Energy bounds for the spin-3/2 transverse-field Ising chain with period-doubling bonds

An infinite chain has spins Sₙ of length 3/2 (ħ = 1). A bond of type A adds −SˣₙSˣₙ₊₁ to H, and one of type B adds −0.5 SˣₙSˣₙ₊₁. Each site adds −1.5 Sᶻₙ. The letters are those of the infinite word that A → AB, B → AA generates. Bound the ground-state energy per site, e.

Bounds are rounded outwards (lower ones down, upper ones up). Gaps come from the printed bounds.

The word begins ABAAABABABAAABAAABAAABAB. The letter counts transform by [[1, 2], [1, 0]], with leading eigenvalue 2, so A and B have frequencies 2/3 and 1/3. Counting longer words in the substituted ones gives theirs likewise. Share each term equally among the windows of three spins that hold it. H is the sum of the windows' operators, so e is at least the mean of their lowest levels.

bonds | frequency | operator | lowest level
AA | 1/3 | −0.5 Sˣ₁Sˣ₂ − 0.5 Sˣ₂Sˣ₃ − 0.5 Sᶻ₁ − 0.5 Sᶻ₂ − 0.5 Sᶻ₃ | −2.8675
AB | 1/3 | −0.5 Sˣ₁Sˣ₂ − 0.25 Sˣ₂Sˣ₃ − 0.5 Sᶻ₁ − 0.5 Sᶻ₂ − 0.5 Sᶻ₃ | −2.5494
BA | 1/3 | −0.25 Sˣ₁Sˣ₂ − 0.5 Sˣ₂Sˣ₃ − 0.5 Sᶻ₁ − 0.5 Sᶻ₂ − 0.5 Sᶻ₃ | −2.5494

So e ≥ −2.6555.

On four spins equal shares give −2.6412. Shares may depend on the word, if they still add up along the chain. These optimized and rounded ones do better:

bonds | frequency | operator | lowest level
AAA | 1/6 | −0.25 Sˣ₁Sˣ₂ − 0.5 Sˣ₂Sˣ₃ − 0.25 Sˣ₃Sˣ₄ − 0.25 Sᶻ₁ − 0.5 Sᶻ₂ − 0.5 Sᶻ₃ − 0.25 Sᶻ₄ | −2.8373
AAB | 1/6 | −0.25 Sˣ₁Sˣ₂ − 0.75 Sˣ₂Sˣ₃ − 0.25 Sˣ₃Sˣ₄ − 0.25 Sᶻ₁ − 0.75 Sᶻ₂ − Sᶻ₃ − 0.25 Sᶻ₄ | −3.8731
ABA | 1/3 | 0 | 0.0000
BAA | 1/6 | −0.25 Sˣ₁Sˣ₂ − 0.75 Sˣ₂Sˣ₃ − 0.25 Sˣ₃Sˣ₄ − 0.25 Sᶻ₁ − Sᶻ₂ − 0.75 Sᶻ₃ − 0.25 Sᶻ₄ | −3.8731
BAB | 1/6 | −0.25 Sˣ₁Sˣ₂ − Sˣ₂Sˣ₃ − 0.25 Sˣ₃Sˣ₄ − 0.25 Sᶻ₁ − 1.25 Sᶻ₂ − 1.25 Sᶻ₃ − 0.25 Sᶻ₄ | −4.9612

So e ≥ −2.5908.

From above, cut the chain into blocks in symmetrized ground states, so that cut bonds average to zero. For example, open blocks have ground energies −4.720 for A, −4.549 for B, −10.052 for AAA, −9.689 for AAB, −9.581 for ABA and −9.385 for BAB. Optimized cuts give e ≤ −2.360 for blocks of up to 2 spins, −2.473 for 4, −2.494 for 6 and −2.516 for 8. With up to six, the main blocks are ABAAA (38% of the spins), AAABA (37%) and AAA (17%). After 10 substitutions A and B become blocks of 1024 and 1024 spins that tile the chain with the frequencies of A and B. On them, matrix-product states of bond dimension 16 have energies of at most −2635.28 and −2635.28, so the mean energy over the mean length gives e ≤ −2.573.

In the optimized lower bounds below, each window may pass to the next any operator on their common spins, which can beat the shares printed above. A gap is the distance to −2.573, as a fraction of |e| ≈ 2.573.

spins | words | equal shares | gap | optimized | gap | time
3 | 3 | −2.6555 | 3.2% | −2.604 | 1.2% | 0.1 s
4 | 5 | −2.6412 | 2.7% | −2.585 | 0.47% | 8 s

Hence −2.585 ≤ e ≤ −2.573. The lower bound comes from the optimized windows of four spins in this table, by a separate certificate that is not printed.